Barta and Temple with polynomials for a quadratic-plus-quartic potential in a disc

(a) A particle in the unit disc, with ψ = 0 on the boundary, has H = −∇² + V with V = 8r² − 30r⁴ (ħ²/2m = 1). E₀ is its lowest energy. Enclose E₀.
(b) As in (a), with V = 12r² − 30r⁴.
(c) As in (a), with V = 20r² − 30r⁴.

Bounds are rounded outwards (lower ones down, upper ones up), the second level without V is rounded down, and energy variances are rounded up. Gaps and percentages come from the rounded numbers as printed.

(a) The ground state has no node, so work among radial states. Here ∇²ψ = ψ″ + ψ′/r, with weight r.

If ψ > 0 inside, Barta's inequality gives E₀ ≥ inf U, where U = Hψ/ψ.

For ψ = (1 − r²)(1 + r²/50) = 1 − 49r²/50 − r⁴/50, Hψ = 98/25 + 208r²/25 − 946r⁴/25 + 731r⁶/25 + 3r⁸/5, and
  (1 − r)(1 + r)(50 + r²)(U − 15/4) = 17/2 + 2399r²/4 − 7553r⁴/4 + 1462r⁶ + 30r⁸ = r²(r² − 13/20)²(1501 + 30r²) + (403/8)(r² − 1/3)² + (209/72 − 1007r²/1200) ≥ 0
so E₀ ≥ 15/4 = 3.75.

For ψ = (1 − r²)(1 − r²/20 + r⁴/4) = 1 − 21r²/20 + 3r⁴/10 − r⁶/4, Hψ = 21/5 + 16r²/5 − 147r⁴/5 + 339r⁶/10 − 11r⁸ + 15r¹⁰/2, and
  (1 − r)(1 + r)(20 − r² + 5r⁴)(U − 21/5) = 761r²/5 − 3066r⁴/5 + 699r⁶ − 220r⁸ + 150r¹⁰ = 150r⁶(r² − 11/15)² + (1855/3)r²(r² − 657/1325)² + 1144r²/6625 ≥ 0
so E₀ ≥ 21/5 = 4.2.

Without V the second level of this sector is j² > 30, with j the second zero of the Bessel function of order 0. As
  V + 22 = 22 + 8r² − 30r⁴ = (1 − r²)(22 + 30r²) ≥ 0
H's second level is E₁ ≥ 30 − 22 = 8 = ρ. If E₁ ≥ ρ, then (H − E₀)(H − ρ) ≥ 0, so a state of mean energy η < ρ and variance σ² gives Temple's bounds η − σ²/(ρ − η) ≤ E₀ ≤ η.

For ψ = 1 − 2r²/3 − 2r⁴/3 + r⁶/3, (H − 5)ψ = −7/3 + 22r² − 44r⁴ + 13r⁶ + 68r⁸/3 − 10r¹⁰. Averaging over the normalized measure, ⟨rⁿ⟩ = 2/(n + 2). Then
  ‖ψ‖² = ⟨1 − 4r²/3 − 8r⁴/9 + 14r⁶/9 − 4r¹⁰/9 + r¹²/9⟩ = 1 − 2/3 − 8/27 + 7/18 − 2/27 + 1/63 = 139/378
  (ψ, (H − 5)ψ) = ⟨−7/3 + 212r²/9 − 514r⁴/9 + 242r⁶/9 + 152r⁸/3 − 436r¹⁰/9 − 37r¹²/9 + 128r¹⁴/9 − 10r¹⁶/3⟩ = −7/3 + 106/9 − 514/27 + 121/18 + 152/15 − 218/27 − 37/63 + 16/9 − 10/27 = 17/1890
  ‖(H − 5)ψ‖² = ⟨49/9 − 308r²/3 + 2068r⁴/3 − 5990r⁶/3 + 21620r⁸/9 − 100r¹⁰ − 6797r¹²/3 + 4408r¹⁴/3 + 2284r¹⁶/9 − 1360r¹⁸/3 + 100r²⁰⟩ = 49/9 − 154/3 + 2068/9 − 2995/6 + 4324/9 − 50/3 − 971/3 + 551/3 + 2284/81 − 136/3 + 100/11 = 811/1782
so η = 5 + (17/1890)/(139/378) = 3492/695 and σ² = (811/1782)/(139/378) − (17/695)² < 1.24. Thus E₀ ≥ 3492/695 − 1.24/(8 − 3492/695) > 4.607.

So 4.607 ≤ E₀ ≤ 5.025, a gap of 7.0% of the kinetic energy (5.96). Numerically (uncertified) E₀ ≈ 4.9931. On the same scale the lower bounds 3.750, 4.200 and 4.607 miss it by 21%, 13% and 6.5%, and the upper by 0.54%.

(b) For ψ = (1 − r²)(1 − r²/8) = 1 − 9r²/8 + r⁴/8, Hψ = 9/2 + 10r² − 87r⁴/2 + 141r⁶/4 − 15r⁸/4, and
  (1 − r)(1 + r)(8 − r²)(U − 9/2) = 241r²/2 − 705r⁴/2 + 282r⁶ − 30r⁸ = r²(r² − 2/3)²(178 − 30r²) + 64r²(r² − 611/768)² + 8119r²/9216 ≥ 0
so E₀ ≥ 9/2 = 4.5.

For ψ = (1 − r²)(1 − r²/3 + 5r⁴/12) = 1 − 4r²/3 + 3r⁴/4 − 5r⁶/12, Hψ = 16/3 − 31r⁴ + 49r⁶ − 55r⁸/2 + 25r¹⁰/2, and
  (1 − r)(1 + r)(12 − 4r² + 5r⁴)(U − 5) = 4 + 80r² − 417r⁴ + 613r⁶ − 330r⁸ + 150r¹⁰ = r²(r² − 1/2)²[150(r² − 3/5)² + 683/2] + (47/2)(r² − 151/376)² + 1263/6016 ≥ 0
so E₀ ≥ 5.

As
  V + 18 = 18 + 12r² − 30r⁴ = (1 − r²)(18 + 30r²) ≥ 0
H's second level is E₁ ≥ 30 − 18 = 12 = ρ.

For ψ = 1 − 5r²/4 + r⁴/4, (H − 6)ψ = −1 + 31r²/2 − 93r⁴/2 + 81r⁶/2 − 15r⁸/2. Averaging over the normalized measure, ⟨rⁿ⟩ = 2/(n + 2). Then
  ‖ψ‖² = ⟨1 − 5r²/2 + 33r⁴/16 − 5r⁶/8 + r⁸/16⟩ = 1 − 5/4 + 11/16 − 5/32 + 1/80 = 47/160
  (ψ, (H − 6)ψ) = ⟨−1 + 67r²/4 − 529r⁴/8 + 205r⁶/2 − 279r⁸/4 + 39r¹⁰/2 − 15r¹²/8⟩ = −1 + 67/8 − 529/24 + 205/8 − 279/20 + 13/4 − 15/56 = −1/105
  ‖(H − 6)ψ‖² = ⟨1 − 31r² + 1333r⁴/4 − 3045r⁶/2 + 13731r⁸/4 − 3999r¹⁰ + 9351r¹²/4 − 1215r¹⁴/2 + 225r¹⁶/4⟩ = 1 − 31/2 + 1333/12 − 3045/8 + 13731/20 − 1333/2 + 9351/28 − 1215/16 + 25/4 = 479/1680
so η = 6 + (−1/105)/(47/160) = 5890/987 and σ² = (479/1680)/(47/160) − (32/987)² < 0.97. Thus E₀ ≥ 5890/987 − 0.97/(12 − 5890/987) > 5.806.

So 5.806 ≤ E₀ ≤ 5.968, a gap of 2.8% of the kinetic energy (5.86). Numerically (uncertified) E₀ ≈ 5.9547. On the same scale the lower bounds 4.500, 5.000 and 5.806 miss it by 25%, 16% and 2.5%, and the upper by 0.23%.

(c) For ψ = (1 − r²)(1 − r²/5) = 1 − 6r²/5 + r⁴/5, Hψ = 24/5 + 84r²/5 − 54r⁴ + 40r⁶ − 6r⁸, and
  (1 − r)(1 + r)(5 − r²)(U − 14/3) = 2/3 + 112r² − 824r⁴/3 + 200r⁶ − 30r⁸ = (10609/63)r²(r² − 84/103)² + r⁶(1991/63 − 30r²) + 2/3 ≥ 0
so E₀ ≥ 14/3 > 4.666.

For ψ = (1 − r²)(1 − 2r²/3 + 2r⁴/3) = 1 − 5r²/3 + 4r⁴/3 − 2r⁶/3, Hψ = 20/3 − 4r²/3 − 118r⁴/3 + 230r⁶/3 − 160r⁸/3 + 20r¹⁰, and
  (1 − r)(1 + r)(3 − 2r² + 2r⁴)(U − 20/3) = 88r²/3 − 434r⁴/3 + 730r⁶/3 − 160r⁸ + 60r¹⁰ = r²(r² − 1/2)²[60(r² − 5/6)² + 4264/57] + (676/57)r²(r² − 7/52)² ≥ 0
so E₀ ≥ 20/3 > 6.666.

As
  V + 10 = 10 + 20r² − 30r⁴ = (1 − r²)(10 + 30r²) ≥ 0
H's second level is E₁ ≥ 30 − 10 = 20 = ρ.

For ψ = 1 − 4r²/3 + r⁴/3, (H − 8)ψ = −8/3 + 76r²/3 − 178r⁴/3 + 140r⁶/3 − 10r⁸. Averaging over the normalized measure, ⟨rⁿ⟩ = 2/(n + 2). Then
  ‖ψ‖² = ⟨1 − 8r²/3 + 22r⁴/9 − 8r⁶/9 + r⁸/9⟩ = 1 − 4/3 + 22/27 − 2/9 + 1/45 = 38/135
  (ψ, (H − 8)ψ) = ⟨−8/3 + 260r²/9 − 94r⁴ + 1208r⁶/9 − 92r⁸ + 260r¹⁰/9 − 10r¹²/3⟩ = −8/3 + 130/9 − 94/3 + 302/9 − 92/5 + 130/27 − 10/21 = −58/945
  ‖(H − 8)ψ‖² = ⟨64/9 − 1216r²/9 + 8624r⁴/9 − 29296r⁶/9 + 53444r⁸/9 − 54400r¹⁰/9 + 30280r¹²/9 − 2800r¹⁴/3 + 100r¹⁶⟩ = 64/9 − 608/9 + 8624/27 − 7324/9 + 53444/45 − 27200/27 + 30280/63 − 350/3 + 100/9 = 158/315
so η = 8 + (−58/945)/(38/135) = 1035/133 and σ² = (158/315)/(38/135) − (29/133)² < 1.74. Thus E₀ ≥ 1035/133 − 1.74/(20 − 1035/133) > 7.639.

So 7.639 ≤ E₀ ≤ 7.782, a gap of 2.5% of the kinetic energy (5.81). Numerically (uncertified) E₀ ≈ 7.7386. On the same scale the lower bounds 4.666, 6.666 and 7.639 miss it by 53%, 18% and 1.7%, and the upper by 0.75%.